Stretching zero-point energy of 1-bromocyclopentene

Consider the 7 bonds to hydrogen of 1-bromocyclopentene (SMILES BrC1=CCCC1), in one puckered conformation, leaving out all other motion: 1 is C–H (1.091 Å, a = 1.91 Å⁻¹); 2 is C–H (1.107 Å, a = 1.98 Å⁻¹); 3 is C–H (1.103 Å, a = 1.97 Å⁻¹); 4 is C–H (1.100 Å, a = 1.95 Å⁻¹); 5 is C–H (1.102 Å, a = 1.96 Å⁻¹); 6 is C–H (1.106 Å, a = 1.97 Å⁻¹); 7 is C–H (1.102 Å, a = 1.96 Å⁻¹). With Δrᵢ a bond's extension and aᵢ its Morse parameter, let xᵢ = aᵢΔrᵢ ∈ ℝ, pᵢ = −i∂/∂xᵢ and yᵢ = 1 − exp(−xᵢ). Wilson's kinetic matrix and B3LYP/def2-SVP force constants, rounded and without couplings under 0.4%, give symmetric matrices g and f. In cm⁻¹, H = p·gp + y·fy, with

p·gp = 66.1p₁² + 71.1p₂² + 70.4(p₃² + p₆²) + 68.9p₄² + 69.7(p₅² + p₇²) − 3p₂p₃ − 3.2p₄p₅ − 3.1p₆p₇,
y·fy = 39100y₁² + 32200y₂² + 33500y₃² + 35000y₄² + 34200(y₅² + y₇²) + 32900y₆² + 740y₂y₃ + 510y₄y₅ + 690y₆y₇.

Bound its lowest eigenvalue E. All claims are about this model, not about experiment.

Bounds, including any figure marked "at least", are rounded outwards (lower ones down, upper ones up); within lower bounds, ε and d·η/2 are rounded up, and the bonds' energies down. The percentages below come from the printed numbers.

Uncoupled, each bond would be a Morse oscillator with energy √(gᵢᵢfᵢᵢ) − gᵢᵢ/4, in all 1591.1161 + 1495.3079 + 1518.1083 + 1535.6755 + 1526.5115 + 1504.2936 + 1526.5115 = 10697.5244. Since |2gᵢⱼpᵢpⱼ| ≤ ε(gᵢᵢpᵢ² + gⱼⱼpⱼ²) for ε = |gᵢⱼ|/√(gᵢᵢgⱼⱼ), and likewise for f, paying for the cross terms leaves the shares (1, 0.978, 0.978, 0.976, 0.976, 0.977, 0.977) of the gᵢᵢ and (1, 0.988, 0.988, 0.992, 0.992, 0.989, 0.989) of the fᵢᵢ. So E ≥ 1591.11 + 1469.95 + 1492.36 + 1511.19 + 1502.17 + 1478.79 + 1500.63 = 10546.2, and with one quantum in bond 2 the next level is at least 13381.81.

Completing a square with any vector field F(x) gives p·gp ≥ div F − F·g⁻¹F. Take F = N(y − η) for a matrix N with diagonal d, so that div F = Σdᵢ(1 − yᵢ), and put η = f⁻¹d/2. What remains is a quadratic form, and

E ≥ tr N − d·η/2 whenever f − Nᵀg⁻¹N ⪰ 0.

For N = diag(1607.6, 1505.3, 1527.9, 1540.5, 1531.6, 1512.6, 1534.6) that matrix has the pivots 2.00, 316, 1.83, 538, 1.66, 385, 3.26, and E ≥ 10760.1 − 119.25. The choice N = √(gf) makes the matrix vanish. Its trace is half the sum of the harmonic frequencies 3021.2, 3036.9, 3070.5, 3075.6, 3094.0, 3122.4, 3215.3, which before their rounding is at least 10817.9359. It has d = (1607.64, 1512.88, 1535.51, 1552.72, 1543.76, 1521.69, 1543.74) and η = (0.0206, 0.0232, 0.0227, 0.0220, 0.0224, 0.0229, 0.0223), whose unrounded values give d·η/2 ≤ 120.5446.

From above, take the product of exp(−bᵢ(1 − mᵢ)xᵢ + bᵢyᵢ), with b = (24.32, 21.28, 21.81, 22.54, 22.15, 21.62, 22.15) and means ⟨y⟩ = m = (0.0206, 0.0232, 0.0227, 0.022, 0.0224, 0.0229, 0.0223). Its energy is 5288.82 (kinetic) + 5289.17 (variances) + 120.54 (m·fm). Ritz's method multiplies it by polynomials in y. Each distance below is to the best opposite bound, 10697.400327 or 10697.400329, relative to the anharmonic correction 120.5446.

method | bound | distance | time
N diagonal | ≥ 10640.85 | 47% | 20 ms
N on bonds that meet (13 entries) | ≥ 10697.3913 | 0.0075% | 30 ms
N full (49 entries) | ≥ 10697.3913 | 0.0075% | 8 ms
degree 0 (1 function) | ≤ 10698.6 | 1.0% | 30 ms
degree 2 (36 functions) | ≤ 10697.418 | 0.015% | 40 ms
degree 4 (330 functions) | ≤ 10697.400348 | 1.7×10⁻⁵% | 60 ms
degree 6 (1716 functions) | ≤ 10697.400329 | 1.7×10⁻⁶% | 100 ms

Temple's inequality, with the variance 0.001502 at degree 6 and the next level's bound 13381.81, gives E ≥ 10697.400327. That beats the full N. So 10697.400327 ≤ E ≤ 10697.400329 for 1-bromocyclopentene, and the uncoupled value is too high by at least 0.12.

Forcing some entries of N to zero, and maximizing its trace again, shows what the 5 kinds of pair with the largest |NᵢⱼNⱼᵢ| are worth; the loss is the fall in the lower bound. Couplings are relative to the geometric mean of the diagonal, and the correlation of the y's is the Ritz state's.

pairs | bonds | in g | in f | correlation | loss
(4,5) | C–H, C–H | −0.023 | 0.007 | −0.015 | 24
(6,7) | C–H, C–H | −0.022 | 0.010 | −0.016 | 18
(2,3) | C–H, C–H | −0.021 | 0.011 | −0.016 | 15
(1,2) | C–H, C–H | 0 | 0 | 0.000 | <0.3
(1,3) | C–H, C–H | 0 | 0 | 0.000 | <0.3

For other masses, recalculate the full N, and the Ritz value at degree 6 with b and m adapted to the new g. A deuteron on bond 1 makes g₁₁ = 35.61 and 10277.352 ≤ E ≤ 10277.361. A deuteron on bond 2 makes g₂₂ = 38.34 and 10303.378 ≤ E ≤ 10303.389. A deuteron on bond 3 makes g₃₃ = 37.97 and 10297.395 ≤ E ≤ 10297.405. A deuteron on bond 4 makes g₄₄ = 37.12 and 10292.059 ≤ E ≤ 10292.069. A deuteron on bond 5 makes g₅₅ = 37.6 and 10295.263 ≤ E ≤ 10295.273. A deuteron on bond 6 makes g₆₆ = 37.97 and 10301.066 ≤ E ≤ 10301.076. A deuteron on bond 7 makes g₇₇ = 37.6 and 10295.242 ≤ E ≤ 10295.252. In this model deuterium therefore prefers bond 1 (C–H), by at least 14 cm⁻¹.

Gaps and ratios use the printed bounds unless stated. Intermediate decimals and uncertified values are each rounded from full precision. The final lower bound is from Temple's inequality.